Ising model on the close-packed bilayer, with J₁, J₁′, J₃ and J₃′

The infinite close-packed bilayer consists of the integer points (x, y, z) with z = 0 or 1 and x − y ≡ z mod 3, with metric R² = x² + xy + y² + 2z². Each site has a spin σ = ±1, and H = Σ J σᵢσⱼ, counting each pair once, with couplings labelled by symmetry class.

class | R² | example | pairs per site
1 | 3 | (0,0,0) to (1,1,0), Δz = 0 | 3
1′ | 3 | (0,0,0) to (1,0,1), Δz = ±1 | 3/2
3 | 9 | (0,0,0) to (3,0,0), Δz = 0 | 3
3′ | 9 | (0,0,0) to (2,1,1), Δz = ±1 | 3

Bound the ground-state energy per site, E₀, for (J₁, J₁′, J₃, J₃′) = (−4, 3, 2, −1), (−8, −2, 8, 3), (4, 1, −2, −2), (12, 13, 3, −4) and (12, 13, 10, −3).

With spatial averages C = ⟨σᵢσⱼ⟩, the energy per site is E = 3J₁C₁ + (3/2)J₁′C₁′ + 3J₃C₃ + 3J₃′C₃′. An inequality that holds in every state of a small cluster can be averaged over all the cluster's symmetry images. That makes it a linear constraint on these moments in any configuration, periodic or not. Below, a, b, c, … are the values on a cluster's sites, in order, and brackets give the classes of their pairs. Each step adds a constraint that the last optimum violates, and minimizes E again. The steps were picked from a wider search, with the final certificate known.

For (−4, 3, 2, −1), E = −12C₁ + (9/2)C₁′ + 6C₃ − 3C₃′. Term by term, E ≥ −51/2 at the moments (C₁, C₁′, C₃, C₃′) = (1, −1, −1, 1).
On the triangle a (0,0,0), b (3,0,0), c (1,1,0) [ac, bc in class 1; ab in 3], ⟨(a+b−c)²⟩ = 3 − 4C₁ + 2C₃ ≥ 1, as the sum is odd, so L₁ = 1 − 2C₁ + C₃ ≥ 0. It was −2 at the last optimum; now linear programming gives E ≥ −27/2 at (1, −1, 1, 1).
On the triangle a (0,0,0), b (1,1,0), c (0,−1,1) [ab in 1; ac in 1′; bc in 3′], (a−b+c)² ≥ 1 gives L₂ = 1 − C₁ + C₁′ − C₃′ ≥ 0. It was −2; now E ≥ −21/2 at (0, −1, −1, 0).
On (0,0,0), (3,0,0), (0,3,0) [all pairs in class 3], (a+b+c)² ≥ 1 gives L₃ = 1 + 3C₃ ≥ 0. It was −2; now E ≥ −19/2 at (1/3, −1, −1/3, −1/3).
On (0,0,0), (0,3,0), (1,0,1) [ac in 1′; ab in 3; bc in 3′], (a+b+c)² ≥ 1 gives L₄ = 1 + C₁′ + C₃ + C₃′ ≥ 0. It was −2/3; now E ≥ −9 at (1/3, −2/3, −1/3, 0).
The certificate is E + 9 = (33/8)L₁ + (15/4)L₂ + (3/8)L₃ + (3/4)L₄, in which no term is negative. From above, a search of periodic cells suggests σ = −1 only where x − y + z ≡ 0, 1 mod 4 (8-site cell). Per cell 8 of 24, 10 of 12, 16 of 24 and 12 of 24 pairs are antiparallel, which matches the optimum, so E₀ = −9.
Relative to the ordering energy (a uniformly random configuration’s energy minus this one’s), 9, the gap went 183%, 50%, 17%, 5.6%, 0, and dropping one constraint reopens it to 61% (L₁), 50% (L₂), 8.3% (L₃) or 5.6% (L₄). For general couplings the multipliers are (6J₃′ − 12J₁ − 3J₁′)/8 on L₁, (3J₁′ − 6J₃′)/4 on L₂, (4J₁ − J₁′ + 8J₃ − 6J₃′)/8 on L₃ and (3J₁′ + 6J₃′)/4 on L₄. Varying J₃ alone, the proof holds for J₃ ≥ 13/8. Below 13/8 the structure is beaten by σ = −1 only where z ≡ 0 mod 2 (2-site cell), with moments (1, −1, 1, −1).

For (−8, −2, 8, 3), E = −24C₁ − 3C₁′ + 24C₃ + 9C₃′. With L₁ to L₄, E ≥ −28 at (1/3, 1, −1/3, −1).
On the sites of L₂, (b+c−a)² ≥ 1 gives L₅ = 1 − C₁ − C₁′ + C₃′ ≥ 0. It was −4/3; now E ≥ −22 at (1/3, 0, −1/3, −2/3).
On a (0,0,0), b (−2,1,0), c (1,1,0), d (0,−1,1), e (0,2,1) [ab, ac in 1; ad, ce in 1′; ae, bd in a further class 2, with R² = 6; bc, de in 3; be, cd in 3′], ⟨(b+c+d+e−a)²⟩ = 5 − 4C₁ + 4C₃ + 4C₃′ ≥ 1, so L₆ = 1 − C₁ + C₃ + C₃′ ≥ 0. It was −1/3; now E ≥ −20 at (1/3, 1/3, −1/3, −1/3).
The certificate is E + 20 = (15/2)L₁ + (7/2)L₃ + 3L₅ + 6L₆. Take σ = −1 only where x − y + 2z ≡ 0, 1 mod 4 (8-site cell). Per cell 8 of 24, 4 of 12, 16 of 24 and 16 of 24 pairs are antiparallel, which matches the optimum, so E₀ = −20.
Relative to the ordering energy, 20, the gap went 40%, 10%, 0, and dropping one constraint reopens it to 50% (L₁), 35% (L₃), 10% (L₅) or 10% (L₆). As C₁ = 1/3 − (1/2)L₁ + (1/6)L₃, any configuration within ε of E₀ has 1/3 − (1/15)ε ≤ C₁ ≤ 1/3 + (1/21)ε.

For (4, 1, −2, −2), E = 12C₁ + (3/2)C₁′ − 6C₃ − 6C₃′. With L₁ to L₆, E ≥ −51/2 at (−1, −1, 1, 1).
On (0,0,0), (1,1,0), (−1,2,0) [all pairs in class 1], (a+b+c)² ≥ 1 gives L₇ = 1 + 3C₁ ≥ 0. It was −2; now E ≥ −33/2 at (−1/3, −1/3, 1, 1).
On (0,0,0), (−1,2,0), (2,1,1) [ab in 1; ac, bc in 3′], (a+b−c)² ≥ 1 gives L₈ = 1 + C₁ − 2C₃′ ≥ 0. It was −4/3; now E ≥ −27/2 at (−1/3, −1, 1, 1/3).
On the sites of L₄, (a−b+c)² ≥ 1 gives L₉ = 1 + C₁′ − C₃ − C₃′ ≥ 0. It was −4/3; now E ≥ −23/2 at (−1/3, 1/3, 1, 1/3).
On a (0,0,0), b (1,1,0), c (−1,2,0), d (0,3,0), e (1,0,1), f (0,2,1) [ab, ac, bc, bd, cd, ef in 1; ae, be, bf, cf, df in 1′; af, ce in 2; ad in 3; de in 3′], ⟨(b+c+2d−a−e−f)²⟩ = 9 + 8C₁ − 8C₁′ − 4C₃ − 4C₃′ ≥ 1, so L₁₀ = 2 + 2C₁ − 2C₁′ − C₃ − C₃′ ≥ 0. It was −2/3; now E ≥ −21/2 at (−1/3, 1/9, 1, 1/9).
The certificate is E + 21/2 = 3L₇ + (9/2)L₉ + (3/2)L₁₀. Take σ = +1 only where x ≡ 0 mod 3 (6-site cell). Per cell 12 of 18, 4 of 9, 0 of 18 and 8 of 18 pairs are antiparallel, which matches the optimum, so E₀ = −21/2.
Relative to the ordering energy, 21/2, the gap went 143%, 57%, 29%, 9.5%, 0, and dropping one constraint reopens it to 57% (L₇), 29% (L₉) or 9.5% (L₁₀). The simpler choice of σ = −1 only where x + y + z ≡ 0 mod 2 (4-site cell) has moments (−1/3, 1/3, −1/3, 1/3), so the certificate's nonzero terms are L₉ = 4/3 and L₁₀ = 2/3, and it lies (9/2)·(4/3) + (3/2)·(2/3) = 7 above the lower bound.

For (12, 13, 3, −4), E = 36C₁ + (39/2)C₁′ + 9C₃ − 12C₃′. With L₁ to L₁₀, E ≥ −77/2 at (−1/3, −1, −1/3, 1/3).
On (0,0,0), (1,1,0), (1,0,1) [ab in 1; ac, bc in 1′], (a+b+c)² ≥ 1 gives L₁₁ = 1 + C₁ + 2C₁′ ≥ 0. It was −4/3; now E ≥ −51/2 at (−1/3, −1/3, −1/3, 1/3).
On a (2,−1,0), b (0,0,0), c (3,0,0), d (1,1,0), e (1,0,1), f (0,2,1) [ab, ac, ad, bd, cd, ef in 1; ae, be, de, df in 1′; bf, ce in 2; bc in 3; af, cf in 3′], ⟨(2a+b+c+d+e−f)²⟩ = 9 + 14C₁ + 6C₁′ + 2C₃ − 6C₃′ ≥ 1, so L₁₂ = 4 + 7C₁ + 3C₁′ + C₃ − 3C₃′ ≥ 0. It was −2/3; now E ≥ −137/6 at (−1/3, −1/3, −1/3, 1/9).
On a (2,−1,0), b (0,0,0), c (3,0,0), d (1,1,0), e (−1,2,0), f (2,2,0), g (0,3,0), k (1,0,1), l (0,2,1), add these lines, whose means follow the arrows:
  5(ab + eg) + 4(bd + de) + 3(ac + fg) + 2(ad + be + cd + cf + df + dg) − 2kl → 34C₁
  4(ak + bk + el + gl) + 2(dk + dl) → 20C₁′
  3(bc + ef) + af + cg → 8C₃
  −(cl + fk) − 3(al + gk) → −8C₃′
  ck + fl − (bl + ek) → 0, in class 2
  bf + ce − 2ag → 0, in a further class 4, with R² = 12
Over 2⁹ states the least sum is −18, so L₁₃ = 9 + 17C₁ + 10C₁′ + 4C₃ − 4C₃′ ≥ 0. It was −16/9; now E ≥ −203/10 at (−1/3, −1/15, −1/3, 1/3).
On a (1,−2,0), b (2,−1,0), c (0,0,0), d (3,0,0), e (1,1,0), f (−1,2,0), g (2,−2,1), k (0,−1,1), l (−2,0,1), m (1,0,1), o (−1,1,1), p (0,2,1), add:
  3(be + ko) + 2(ab + ef + gk + op) + ac + bc + bd + ce + cf + de + gm + kl + km + lo + mo + mp → 26C₁
  2(ag + cm + fp) + bm + ck + co + em → 10C₁′
  2(ae + bf + go + kp) → 8C₃
  −(ao + bp + eg + fk) − 2(al + bo + dg + dp + ek + fl) → −16C₃′
  am + cg + cp + fm − 2(bk + eo) → 0, in class 2
  2(af + gp) − (ad + df + gl + lp) → 0, in class 4
  2(ap + fg) − (bl + dk + do + el) → 0, in a further class 5, with R² = 15
Over 2¹² states the least sum is −16, so L₁₄ = 8 + 13C₁ + 5C₁′ + 4C₃ − 8C₃′ ≥ 0. It was −2/3; now E ≥ −279/14 at (−1/7, −3/7, −1/7, 3/7).
The certificate is E + 279/14 = (3/14)L₈ + (3/28)L₁₁ + (45/28)L₁₃ + (9/14)L₁₄. Take σ = −1 only where 4x − y ≡ 0, 1, 7, 9, 12, 15, 19 mod 21 (14-site cell). Per cell 24 of 42, 15 of 21, 24 of 42 and 12 of 42 pairs are antiparallel, which matches the optimum, so E₀ = −279/14.
Relative to the ordering energy, 279/14, the gap went 93%, 28%, 15%, 1.9%, 0, and dropping one constraint reopens it to 0.17% (L₈), 0.080% (L₁₁), 13% (L₁₃) or 1.9% (L₁₄). As C₃ = −1/7 − (27/14)L₈ + (15/28)L₁₁ − (13/28)L₁₃ + (5/7)L₁₄, any configuration within ε of E₀ has −1/7 − 9ε ≤ C₃ ≤ −1/7 + 5ε.

For (12, 13, 10, −3), E = 36C₁ + (39/2)C₁′ + 30C₃ − 9C₃′. With L₁ to L₁₄, E ≥ −157/6 at (−1/3, −1/9, −1/3, 2/9).
On a (2,−1,0), b (0,0,0), c (3,0,0), d (1,1,0), e (−1,2,0), f (2,2,0), g (0,3,0), k (1,0,1), add:
  2(ab + ac + ad + bd + be + cd + cf + de + df + dg + eg + fg) → 24C₁
  3(ak + bk) → 6C₁′
  2(ae + af + bc + bg + cg + ef) → 12C₃
  −3(fk + gk) → −6C₃′
  2ce − (ag + bf) → 0, in class 4
Over 2⁸ states the least sum is −12, so L₁₅ = 2 + 4C₁ + C₁′ + 2C₃ − C₃′ ≥ 0. It was −1/3; now E ≥ −5731/222 at (−17/111, −121/333, −1/3, 119/333).
On a (2,−1,0), b (0,0,0), c (3,0,0), d (1,1,0), e (−1,2,0), f (2,2,0), g (0,3,0), k (0,−1,1), l (1,0,1), m (−1,1,1), o (2,1,1), p (0,2,1), r (−2,3,1), add:
  2(ad + bd + be + de + dg) + ab + ac + cd + cf + df + eg + fg + km + lm + lo + lp + mp + mr + op → 24C₁
  2(bk + dl + do + dp + er) + al + bl + bm + em + ep + gp → 16C₁′
  2(ae + bg) + af + bc + cg + ef → 8C₃
  −(bo + br + dk + dr + ek + eo) → −6C₃′
  bp + el − (ak + gr) → 0, in class 2
  ag + bf + ce − (ko + kr + or) → 0, in class 4
Over 2¹³ states the least sum is −14, so L₁₆ = 7 + 12C₁ + 8C₁′ + 4C₃ − 3C₃′ ≥ 0. It was −50/333; now E ≥ −51/2 at (−1/3, −1/3, −1/3, −1/3).
The certificate is E + 51/2 = (27/5)L₃ + (27/10)L₁₅ + (21/10)L₁₆. Take σ = −1 only where x + y ≡ 0 mod 2 (4-site cell). Per cell 8 of 12, 4 of 6, 8 of 12 and 8 of 12 pairs are antiparallel, which matches the optimum, so E₀ = −51/2.
Relative to the ordering energy, 51/2, the gap went 2.6%, 1.2%, 0, and dropping one constraint reopens it to 29% (L₃), 2.6% (L₁₅) or 1.2% (L₁₆). The simpler choice of σ = −1 only where z ≡ 0 mod 2 (2-site cell) has moments (1, −1, 1, −1), so the certificate's nonzero terms are L₃ = 4, L₁₅ = 8 and L₁₆ = 18, and it lies (27/5)·4 + (27/10)·8 + (21/10)·18 = 81 above the lower bound.

The searches whose results were kept took 2 s.